Delsarte–Yudin bounds for 109 axes on ℝP³ with the Yukawa repulsion exp(−3r)/r

N = 109 undirected axes in ℝ⁴ act as classical particles. Two at an angle θ have the distance r = sin θ. (As unit quaternions they are orientations of a rigid body, and θ is half the rotation angle.) The energy E sums exp(−3r)/r over all 5886 pairs, and E₀ is its minimum.

Bounds are rounded outwards (lower ones down, upper ones up). Gaps come from the printed bounds.

Write exp(−3r)/r as f(t), with t = cos²θ. The zonal polynomials of ℝP³ are P₁ = (4t − 1)/3, P₂ = (16t² − 12t + 1)/5, P₃ = (64t³ − 80t² + 24t − 1)/7, P₄ = (256t⁴ − 448t³ + 240t² − 40t + 1)/9, P₅ = (1024t⁵ − 2304t⁴ + 1792t³ − 560t² + 60t − 1)/11, P₆ = (4096t⁶ − 11264t⁵ + 11520t⁴ − 5376t³ + 1120t² − 84t + 1)/13, … By the addition theorem, each structure factor S_k = 1 + (2/109) Σ_pairs P_k(t) is a sum of squares. For h = Σ c_k P_k,
E = 5940.5 c₀ − 54.5 h(1) + Σ_pairs (f − h) + 54.5 Σ_(k≥1) c_k S_k,
so E₀ ≥ 5940.5 c₀ − 54.5 h(1) if h ≤ f and c₁, c₂, … ≥ 0.

Where should h touch f? The uniform moments are ⟨t^j⟩ = 1/4, 1/8, 5/64, 7/128, 21/512, 33/1024, 429/16384, … If S₁ to S_m vanished, a particle's 108 partners would have Σ t^j = 109⟨t^j⟩ − 1 = 105/4, 101/8, 481/64, 635/128, 1777/512, 2573/1024, 30377/16384, … up to j = m. Rule m, the Gauss or Radau quadrature for these sums, puts w partners at each root t of a polynomial. As f's derivatives are nonnegative, its Hermite interpolant there is an h ≤ f. Each has c_k ≥ 0, and proves E₀ ≥ 54.5 Σ w f. The last column is the rule's own 1 + Σ w P_(m+1)(t), which no real configuration can make negative. All entries are calculated from the unrounded t and w.
m | polynomial | t (w) | f(t) | lower bound | S_(m+1)
1 | 144t − 35 | 0.243 (108) | 0.08451 | 497 | −20
2 | t(210t − 101) | 0 (53.42), 0.481 (54.58) | 0.04979, 0.1599 | 620 | −13
3 | 1584t² − 1128t + 89 | 0.090 (76.97), 0.622 (31.03) | 0.05997, 0.2569 | 686.1 | −9.1
4 | t(1424t² − 1328t + 231) | 0 (34.92), 0.231 (53.2), 0.701 (19.88) | 0.04979, 0.08219, 0.3550 | 717.7 | −5.9
5 | 4736t³ − 5360t² + 1440t − 53 | 0.044 (55.79), 0.346 (37.67), 0.743 (14.55) | 0.05439, 0.1092, 0.4302 | 730.51 | −2.8
6 | t(848t³ − 1080t² + 370t − 29) | 0 (23.49), 0.111 (42.42), 0.405 (29.4), 0.757 (12.69) | 0.04979, 0.06274, 0.1283, 0.4616 | 733.59 | 1.5
At m = 7, 6400t⁴ − 7168t³ + 1680t² + 80t − 11 has a root outside (0, 1). Rule 6 has S₈ = 7.1, S₉ = −4.8, S₁₀ = 1.7, S₁₁ = 0.84, S₁₂ = 1.1.

For an explicit h of degree 5, round the nodes to 0.05, 0.05, 0.35, 0.35, 0.75, 0.75 (doubled where h is tangent). Calculated unrounded and shown to 6 decimals, f's divided differences are
order 0: 0.055112, 0.055112, 0.11044, 0.11044, 0.44626, 0.44626
order 1: 0.113821, 0.184426, 0.290429, 0.839552, 2.231302
order 2: 0.235349, 0.353342, 1.372807, 3.479375
order 3: 0.393309, 1.456378, 5.266421
order 4: 1.51867, 5.442918
order 5: 5.606069
h = 0.055112 + 0.113821(t − 0.05) + 0.235349(t − 0.05)² + 0.393309(t − 0.05)²(t − 0.35) + 1.51867(t − 0.05)²(t − 0.35)² + 5.606069(t − 0.05)²(t − 0.35)²(t − 0.75)
= 0.048842 + 0.144355t − 0.543872t² + 3.635198t³ − 7.170736t⁴ + 5.606069t⁵
= 0.138734 + 0.461202 P₁ + 0.501974 P₂ + 0.366372 P₃ + 0.191353 P₄ + 0.060221 P₅.
Here f − h = (t − 0.05)²(t − 0.35)²(t − 0.75)² f⁽⁶⁾(ξ)/720 ≥ 0, h(1) = 1.719856 and E₀ ≥ 730.4.

Rule 6 violates S₉ ≥ 0. Linear programs go further, with h ≤ f proved in interval arithmetic.
degree | k > 6 held at S_k ≈ 0 | nearest shells t (w) with w ≥ 0.01, uncertified | lower bound | next S_k ≤ −0.002 (k ≤ 22) | seconds
9 | 9 | 0.147 (33.69), 0.419 (26.94), 0.759 (12.42) | 733.87 | S₁₀ = −3.4 | 0.09
10 | 9, 10 | 0.227 (21.58), 0.443 (22.25), 0.761 (12.09) | 734.13 | S₁₁ = −1.8 | 0.1
11 | 9, 10, 11 | 0.291 (18.97), 0.465 (17.52), 0.762 (11.89) | 734.26 | S₁₄ = −1.8 | 0.1
14 | 9, 10, 11, 14 | 0.3 (18.6), 0.468 (16.82), 0.762 (11.87) | 734.27 | S₁₇ = −1.5 | 0.1
22 | 9, 10, 11, 14, 17, 18 | 0.304 (18.29), 0.469 (16.58), 0.762 (11.87) | 734.27 | – | 0.2

The best of 601 numerical descents has, numerically, 109 inequivalent sites, with t from 0 to 0.813. Its verified energy gives 734.27 ≤ E₀ ≤ 735.35. Random positions average 940.1, so the correlation energy (the amount that the upper bound saves) is 204.8. Relative to the correlation energy, the gap is 116% at degree 1, 56% at 2, 24% at 3, 8.6% at 4, 2.4% at 5, 0.86% at 6, 0.72% at 9, 0.60% at 10, 0.53% at 11, 0.53% at 14 and 0.53% at 22.

Of the remaining gap of 1.08, Σ (f − h) supplies 60.1% (all shares are uncertified, and from unrounded values). Here the trial's pairs are assigned to the relaxed optimum's nearest shell in t:
r | partners, relaxed | partners, trial | share of gap
0.488 | 11.9 | 12.46 | 54.2%
0.729 | 16.6 | 15.17 | 5.3%
0.834 | 18.3 | 19.1 | 0.5%
0.934 | 21.1 | 17.01 | 0.1%
0.965 | 13.0 | 16.18 | under 0.1%
0.992 | 20.2 | 17.89 | under 0.1%
1.000 | 6.89 | 10.18 | under 0.1%
The S_k supply 39.9%, with 8.7% from those that the next table leaves out. Forbidding P_k at degree 22 adds the last column to the relative gap. A 0 means zero within the solvers' tolerance.
k | c_k | relaxed S_k | trial S_k | share of gap | loss
1 | 0.479 | 0 | 0.00011 | 0.3% | 194%
2 | 0.538 | 0 | 0.00015 | 0.4% | 101%
4 | 0.247 | 0 | 0.0019 | 2.4% | 20%
5 | 0.108 | 0 | 0.0057 | 3.2% | 7.6%
6 | 0.0279 | 0 | 0.081 | 11.6% | 1.3%
7 | 0 | 2.7 | 3.2 | 0% | 0
8 | 0 | 3.1 | 2.0 | 0% | 0
9 | 0.00483 | 0 | 0.31 | 7.6% | 0.26%
10 | 0.00474 | 0 | 0.23 | 5.7% | 0.19%

No slack term can exceed the gap, so a ground state has every r ≥ 0.2 (by interval bounds on the last f − h; the trial's least is 0.432) and S₁ ≤ 1.08/(54.5c₁) ≤ 0.042.